Density-matrix bounds for FPS as the P–F bond stretches, (4e, 4o)

The model geometry is Cs, with these bond lengths in Å: P–F 1.62; P–S 1.90. Angle: S–P–F 109°. From there P–F is set to r = 1.4, 1.62, 1.9, 2.3, 2.8, 3.2 and 4.1 Å, the pieces moving rigidly. At each point H is the Coulomb Hamiltonian of 4 electrons in the 4 natural orbitals of a ¹A′ CASSCF/cc-pVDZ solution, with 18 inner orbitals (15 a′, 3 a″) kept full. This finite model is defined by its integrals in double precision, and its lower bounds say nothing about the continuum.

Orbitals at 1.62 Å (Cs labels; main atomic weights):
1 (a′): σ(P–F); F 2p 74%, P 3p 17%
2 (a″): π(P–S); S 3p 62%, P 3p 35%
3 (a″): π*(P–S); P 3p 58%, S 3p 37%
4 (a′): σ*(P–F); P 3p 43%, F 2p 13%, non-valence 28%

E(r) is H's lowest singlet eigenvalue, in millihartree (mEh) from −837.730 hartree. The correlation energy will mean its depth below the restricted Hartree–Fock solution of H that is reached from Φ, the closed-shell determinant of these orbitals with most weight in that state. How do the lower bounds hold up along this path, and do MP2 or coupled cluster fall below them?

Energy bounds are rounded outwards (lower ones down, upper ones up), and MP2, CCSD and CCSD(T) energies towards E. The bounds' gaps, and the percentages that follow, come from the printed numbers, and are rounded up where marked ≤.

⟨H⟩ is linear in the one- and two-electron density matrices (the moments), so its minimum under conditions that every state obeys is a lower bound, here certified in interval arithmetic. The minimizing moments are called the optimum. With annihilators a, occupations n = a†a and their total N, ⟨B†B⟩ ≥ 0 for any linear combination B of monomials aa (D), a†a† (Q) or a†a (G). For aaa (T1) or a†aa (T2), the three-electron terms cancel in ⟨B†B + BB†⟩ ≥ 0. The moments are spin-invariant, and obey the sum rules ⟨X(N − 4)⟩ = ⟨XS_z⟩ = 0 for X = 1 or a†a.

Full CI gives the trial state Ψ (¹A′), which is numerically exact, so the gaps below are the lower bounds' own slack.
r | natural occupations | weight of Φ | correlation energy | E ≤
1.4 Å | 1.99 1.92 0.08 0.01 | 0.96 | 34.7 | 7.408
1.62 Å | 1.98 1.91 0.09 0.02 | 0.95 | 42.1 | −42.207
1.9 Å | 1.96 1.90 0.10 0.04 | 0.93 | 52.3 | −21.908
2.3 Å | 1.89 1.87 0.13 0.11 | 0.88 | 74.7 | 30.224
2.8 Å | 1.89 1.55 0.45 0.11 | 0.73 | 128 | 67.761
3.2 Å | 1.89 1.31 0.69 0.11 | 0.62 | 172 | 77.793
4.1 Å | 1.89 1.07 0.93 0.11 | 0.51 | 231 | 82.265

Lower bounds, with each gap as a share of the correlation energy:
r | DQ | DQG | DQG+T1 | DQG+T1+T2
1.4 Å | 1.32 (18%) | 7.359 (0.14%) | 7.407 (≤ 0.0029%) | 7.407 (≤ 0.0029%)
1.62 Å | −50.55 (20%) | −42.316 (0.26%) | −42.213 (0.014%) | −42.208 (≤ 0.0024%)
1.9 Å | −36.57 (28%) | −22.179 (0.52%) | −21.934 (0.050%) | −21.910 (≤ 0.0039%)
2.3 Å | 7.6 (30%) | 29.717 (0.68%) | 30.146 (0.10%) | 30.218 (0.0080%)
2.8 Å | 46.3 (17%) | 67.004 (0.59%) | 67.642 (0.093%) | 67.757 (0.0031%)
3.2 Å | 53.7 (14%) | 77.162 (0.37%) | 77.691 (0.059%) | 77.791 (≤ 0.0012%)
4.1 Å | 51.0 (14%) | 81.877 (0.17%) | 82.228 (0.016%) | 82.264 (≤ 0.00044%)
mean seconds | 0.01 | 0.03 | 0.03 | 0.06

Next is the DQG optimum, uncertified. An eigenvalue is the least value of a condition's mean square over B with coefficients of norm 1 (– if above −10⁻⁵).
r | DQG gap | largest difference from Ψ's occupations | T1 eigenvalue | T2 eigenvalue | gap closed by T1
1.4 Å | 0.049 | < 0.0001 | −0.0040 | −0.0075 | 98%
1.62 Å | 0.109 | 0.0001 | −0.00035 | −0.00062 | 94%
1.9 Å | 0.271 | 0.0003 | −0.0014 | −0.0025 | 90%
2.3 Å | 0.507 | 0.0010 | −0.0042 | −0.0073 | 85%
2.8 Å | 0.757 | 0.0036 | −0.010 | −0.018 | 84%
3.2 Å | 0.631 | 0.0047 | −0.012 | −0.020 | 84%
4.1 Å | 0.388 | 0.0053 | −0.018 | −0.027 | 90%

At 1.62 Å, Ψ has the leading weights |2200⟩ 0.946, |2020⟩ 0.045, |0202⟩ 0.0084 (digits are occupations of that point's natural orbitals, in order). The DQG optimum violates T1, for example on orbitals 1 [σ(P–F)], 2 [π(P–S)], 3 [π*(P–S)] and 4 [σ*(P–F)]. Take B₁ = a₃↑a₁↓a₁↑ and B₂ = a₄↑a₂↑a₁↓ (braces are anticommutators).
rounded mean of | Ψ | DQG
{B₁†, B₁} = n₁↑n₁↓n₃↑ + (1−n₁↑)(1−n₁↓)(1−n₃↑) = 1 − n₁↑ − n₁↓ − n₃↑ + n₁↑n₁↓ + n₁↑n₃↑ + n₁↓n₃↑ | 0.05349 | 0.05385
{B₂†, B₂} = n₁↓n₂↑n₄↑ + (1−n₁↓)(1−n₂↑)(1−n₄↑) | 0.00002 | 0.00000
{B₁†, B₂} = −[n₁↓ + (1−n₁↓)]a†₁↑a†₃↑a₄↑a₂↑ = −a†₁↑a†₃↑a₄↑a₂↑ | 0.00098 | 0.00234
In the last column B₂ has a mean square of about zero, which by Cauchy–Schwarz leaves no room for such a cross term. For B = B₁ − 15B₂, ⟨B†B + BB†⟩ = 0.05385 + 225×0.00000 − 30×0.00234 = −0.01635, against 0.02859 in Ψ. Alone, this 2×2 block gives E ≥ −42.266, closing 46% of the gap.

At 2.8 Å, where the DQG gap is largest in mEh, Ψ has the leading weights |2200⟩ 0.734, |2020⟩ 0.211, |0202⟩ 0.040. The DQG optimum violates T1, for example on orbitals 1 [π(P–S)], 2 [σ(P–F)], 3 [σ*(P–F)] and 4 [π*(P–S)]. Take B₁ = a₄↓a₄↑a₂↑ and B₂ = a₄↑a₃↓a₁↑.
rounded mean of | Ψ | DQG
{B₁†, B₁} = n₂↑n₄↑n₄↓ + (1−n₂↑)(1−n₄↑)(1−n₄↓) = 1 − n₂↑ − n₄↑ − n₄↓ + n₂↑n₄↑ + n₂↑n₄↓ + n₄↑n₄↓ | 0.252 | 0.256
{B₂†, B₂} = n₁↑n₃↓n₄↑ + (1−n₁↑)(1−n₃↓)(1−n₄↑) | 0.002 | 0.000
{B₁†, B₂} = −[n₄↑ + (1−n₄↑)]a†₂↑a†₄↓a₃↓a₁↑ = −a†₂↑a†₄↓a₃↓a₁↑ | 0.019 | 0.034
In the last column B₂ has a mean square of about zero, which by Cauchy–Schwarz leaves no room for such a cross term. For B = B₁ − 5B₂, ⟨B†B + BB†⟩ = 0.256 + 25×0.000 − 10×0.034 = −0.084, against 0.112 in Ψ. Alone, this 2×2 block gives E ≥ 67.394, closing 52% of the gap.

That optimum also violates T2, for example on orbitals 1 [π(P–S)], 2 [σ(P–F)], 3 [σ*(P–F)] and 4 [π*(P–S)]. Take B₁ = a†₂↑a₃↑a₁↑ and B₂ = a†₃↓a₄↓a₃↑.
rounded mean of | Ψ | DQG
{B₁†, B₁} = n₁↑(1−n₂↑)n₃↑ + (1−n₁↑)n₂↑(1−n₃↑) = n₂↑ − n₁↑n₂↑ + n₁↑n₃↑ − n₂↑n₃↑ | 0.253 | 0.256
{B₂†, B₂} = n₃↑(1−n₃↓)n₄↓ + (1−n₃↑)n₃↓(1−n₄↓) | 0.002 | 0.000
{B₁†, B₂} = −[n₃↑ + (1−n₃↑)]a†₁↑a†₃↓a₄↓a₂↑ = −a†₁↑a†₃↓a₄↓a₂↑ | 0.019 | 0.034
In the last column B₂ has a mean square of about zero, which by Cauchy–Schwarz leaves no room for such a cross term. For B = B₁ − 5B₂, ⟨B†B + BB†⟩ = 0.256 + 25×0.000 − 10×0.034 = −0.084, against 0.113 in Ψ. Alone, this 2×2 block gives E ≥ 67.250, closing 32% of the gap.

At 4.1 Å, Ψ has the leading weights |2200⟩ 0.506, |2020⟩ 0.439, |0202⟩ 0.027. The DQG optimum violates T1, for example on orbitals 1 [π(P–S)], 2 [σ(P–F)], 3 [σ*(P–F)] and 4 [π*(P–S)]. Take B₁ = a₄↓a₂↑a₁↑ and B₂ = a₄↓a₃↑a₁↑.
rounded mean of | Ψ | DQG
{B₁†, B₁} = n₁↑n₂↑n₄↓ + (1−n₁↑)(1−n₂↑)(1−n₄↓) = 1 − n₁↑ − n₂↑ − n₄↓ + n₁↑n₂↑ + n₁↑n₄↓ + n₂↑n₄↓ | 0.001 | 0.001
{B₂†, B₂} = n₁↑n₃↑n₄↓ + (1−n₁↑)(1−n₃↑)(1−n₄↓) | 0.001 | 0.000
{B₁†, B₂} = [n₁↑n₄↓ − (1−n₁↑)(1−n₄↓)]a†₂↑a₃↑ = −(1 − n₁↑ − n₄↓)a†₂↑a₃↑ | 0.000 | −0.007
In the last column B₂ has a mean square of about zero, which by Cauchy–Schwarz leaves no room for such a cross term. For B = B₁ + B₂, ⟨B†B + BB†⟩ = 0.001 + 0.000 − 2×0.007 = −0.013, against 0.002 in Ψ. Alone, this 2×2 block gives E ≥ 81.934, closing 15% of the gap.

MP2, CCSD (iterated from the CISD amplitudes) and CCSD(T) are floating-point values for the same H, on the restricted Hartree–Fock solution that Φ relaxes to. A value below a lower bound is marked with the first rung that shows it. A ? means that the printed bounds do not decide. Unmarked values lie above E.
r | HOMO–LUMO gap (hartree) | MP2 | CCSD | CCSD(T)
1.4 Å | 0.48 | 21.0 | 7.409 | 7.408 ?
1.62 Å | 0.47 | −25.3 | −42.212 < DQG+T1+T2 | −42.209 < DQG+T1+T2
1.9 Å | 0.46 | −0.2 | −21.927 < DQG+T1+T2 | −21.922 < DQG+T1+T2
2.3 Å | 0.45 | 62.8 | 30.147 < DQG+T1+T2 | 30.154 < DQG+T1+T2
2.8 Å | 0.32 | 125.4 | 67.52 < DQG+T1 | 67.50 < DQG+T1
3.2 Å | 0.24 | 148.4 | 77.42 < DQG+T1 | 77.24 < DQG+T1
4.1 Å | 0.15 | 132.2 | 81.77 < DQG | 80.87 < DQG
CCSD is below this H's exact energy at 1.62 Å, 1.9 Å, 2.3 Å, 2.8 Å, 3.2 Å and 4.1 Å, at 4.1 Å by at least 82.264 − 81.77 = 0.494 mEh (0.21% of the correlation energy). CCSD(T) is below this H's exact energy at 1.62 Å, 1.9 Å, 2.3 Å, 2.8 Å, 3.2 Å and 4.1 Å, at 4.1 Å by at least 82.264 − 80.87 = 1.394 mEh (0.60% of the correlation energy).

One point's lower bound and another's upper bound enclose E(4.1 Å) − E(1.62 Å), which the trial energies put at 124.472.
conditions | at least | at most | width over that
DQG | 81.877 − (−42.207) = 124.084 | 82.265 − (−42.316) = 124.581 | 0.40%
DQG+T1 | 82.228 − (−42.207) = 124.435 | 82.265 − (−42.213) = 124.478 | 0.035%
DQG+T1+T2 | 82.264 − (−42.207) = 124.471 | 82.265 − (−42.208) = 124.473 | 0.0016%
DQ proves that 1.62 Å is the lowest of these points in this orbital space.